Building a superpotential for a sum of two powers in two dimensions, one function at a time

In the continuum in two dimensions, H = −∇² + V(r) (ħ = 1, mass ½), with V(r) = r⁴ + 0.2√r. Bound the lowest level E with m = 0 and with |m| = 2 by factorizing H. Errors are relative to the kinetic energy.

Bounds are rounded outwards (lower ones down, upper ones up). Errors come from the printed numbers, unless stated otherwise.

For m = 0 and any φ(r), let A = d/dr − 1/(2r) + φ. On reduced radial functions H = A†A + L, where L = V + φ′ + φ/r − φ², so E ≥ inf L (Barta), as A†A ≥ 0. If the solution of Au = 0 has a finite norm and energy, it gives the upper bound ⟨L⟩. Maximizing inf L is a convex problem. Of 36 candidate terms, each step adds the one that does best and can be rounded and proved in interval arithmetic, with near ties going to the shorter formula. A few of the others, picked by rank, are compared with it, using unrounded and uncertified optima. The tables give each step's bounds, L at a few radii, and the time to round and prove the lower bound. Errors are measured from the middle of the node count's interval.

1. Alone, r leaves an error of 28%. Using r/√(4 + r²) instead would make it 1.5 times as large, and using r/(4 + r²) instead would make it 1.9 times as large. With φ = 1.3r, L = 2.6 + 0.2√r − 1.69r² + r⁴ ≥ 2.07, tightest at r ≈ 0.90. Here u = √r exp(−0.65r²).
2. Adding r e^(−0.25r²) removes 83% of the error. That gain would be 97% as large with r/√(4 + r²), under 1% with √(1 + r) and under 1% with a constant. With φ = 2.5r − 1.283r e^(−0.25r²), L = 5 + 0.2√r − 6.25r² + r⁴ − 2.566e^(−0.25r²) + 7.0565r²e^(−0.25r²) − 1.646089r²e^(−0.5r²) ≥ 2.434, tightest at r ≈ 0 and 1.1. Here u = √r exp(−1.25r² − 2.566e^(−0.25r²)).
3. Adding r e^(−0.5r) removes 83% of the error. That gain would be 97% as large with r², 85% with r e^(−4r²) and under 1% with 1/r. With φ = 2.6r − 1.64r e^(−0.25r²) + 0.289r e^(−0.5r), L = 5.2 + 0.2√r − 6.76r² + r⁴ + 0.578e^(−0.5r) − 0.1445r e^(−0.5r) − 1.5028r²e^(−0.5r) − 0.083521r²e^(−r) − 3.28e^(−0.25r²) + 9.348r²e^(−0.25r²) + 0.94792r²e^(−0.25r(2 + r)) − 2.6896r²e^(−0.5r²) ≥ 2.496, tightest at r ≈ 0.50 and 1.2.
4. Adding r² removes 55% of the error. That gain would be 78% as large with r/(0.25 + r²). The term r drops out. With φ = −0.76r e^(−0.25r²) + 2.012r e^(−0.5r) + 0.8771r², L = 0.2√r + 2.6313r + 0.23069559r⁴ + 4.024e^(−0.5r) − 1.006r e^(−0.5r) − 3.5294504r³e^(−0.5r) − 4.048144r²e^(−r) − 1.52e^(−0.25r²) + 0.38r²e^(−0.25r²) + 1.333192r³e^(−0.25r²) + 3.05824r²e^(−0.25r(2 + r)) − 0.5776r²e^(−0.5r²) ≥ 2.5031, tightest at r ≈ 0.68 and 1.5.
5. Adding r/√(0.25 + r²) removes 72% of the error. That gain would be 95% as large with e^(−5r). With φ = −0.81r e^(−0.25r²) + 2.165r e^(−0.5r) + 0.8676r² − 0.0506r/√(0.25 + r²), φ′ = 0.405(r² − 2)e^(−0.25r²) + 1.0825(2 − r)e^(−0.5r) + 1.7352r − 0.1012/(1 + 4r²)^(3/2) and L ≥ 2.5073, tightest at r ≈ 0.34, 0.72 and 1.3.

A validated node count gives 2.50890914 < E < 2.50890915, with a kinetic energy near 1.58.
step | lower | error | upper | error | L(0.06) | L(0.34) | L(0.69) | L(1.1) | L(2) | time
1 | 2.07 | 28% | 2.66 | 9.6% | 2.64 | 2.53 | 2.19 | 2.23 | 12.12 | 10 ms
2 | 2.434 | 4.7% | 2.5102 | 0.082% | 2.482 | 2.527 | 2.504 | 2.437 | 4.832 | 50 ms
3 | 2.496 | 0.82% | 2.50931 | 0.025% | 2.522 | 2.501 | 2.500 | 2.500 | 3.899 | 0.1 s
4 | 2.5031 | 0.37% | 2.5089148 | 0.00036% | 2.5305 | 2.5142 | 2.5032 | 2.5082 | 2.665 | 0.1 s
5 | 2.5073 | 0.10% | 2.5089177 | 0.00054% | 2.5220 | 2.5073 | 2.5073 | 2.5080 | 2.738 | 0.3 s

Refitting without one term multiplies the final unrounded error by 38 (r e^(−0.25r²)), 39 (r e^(−0.5r)), 78 (r²) and 3.6 (r/√(0.25 + r²)).

For |m| = 2, L = V + φ′ + 5φ/r − φ².

1. Alone, r leaves an error of 12%. Using r/√(25 + r²) instead would make it 1.2 times as large, and using r/(25 + r²) instead would make it 1.3 times as large. With φ = 1.8r, L = 10.8 + 0.2√r − 3.24r² + r⁴ ≥ 8.4, tightest at r ≈ 1.3. Here u = r^(5/2) exp(−0.9r²).
2. Adding r/(25 + r²) removes 97% of the error. That gain would be 97% as large with r/√(25 + r²). With φ = 7.9r − 159.48r/(25 + r²), L = 47.4 + 0.2√r − 62.41r² + r⁴ − 956.88/(25 + r²) + 2519.784r²/(25 + r²) − 25114.9104r²/(25 + r²)² ≥ 9.124, tightest at r ≈ 0 and 1.5. Here u = r^(5/2) (25 + r²)^(79.74) exp(−3.95r²).
3. Adding 1/r removes 67% of the error. That gain would be about as large with r e^(−25r²). With φ = 7.965r − 161.321r/(25 + r²) + 0.00002/r, L = 0.0000799996/r² + 47.7896814 + 0.2√r − 63.441225r² + r⁴ − 967.91954716/(25 + r²) + 2569.84353r²/(25 + r²) − 25701.823041r²/(25 + r²)² ≥ 9.1375, tightest at r ≈ 1.2 and 2.3.

A validated node count gives 9.14425552 < E < 9.14425553, with a kinetic energy near 5.97.
step | lower | error | upper | error | L(0.4) | L(0.85) | L(1.2) | L(1.5) | L(2) | time
1 | 8.4 | 12% | 9.33 | 3.1% | 10.43 | 9.17 | 8.43 | 8.82 | 14.12 | 10 ms
2 | 9.124 | 0.34% | 9.144289 | 0.00056% | 9.211 | 9.167 | 9.133 | 9.126 | 9.151 | 70 ms
3 | 9.1375 | 0.11% | 9.1442575 | 0.000033% | 9.1673 | 9.1473 | 9.1377 | 9.1456 | 9.1482 | 0.2 s

These factorizations alone put the excitation energy between 6.6285 and 6.6370.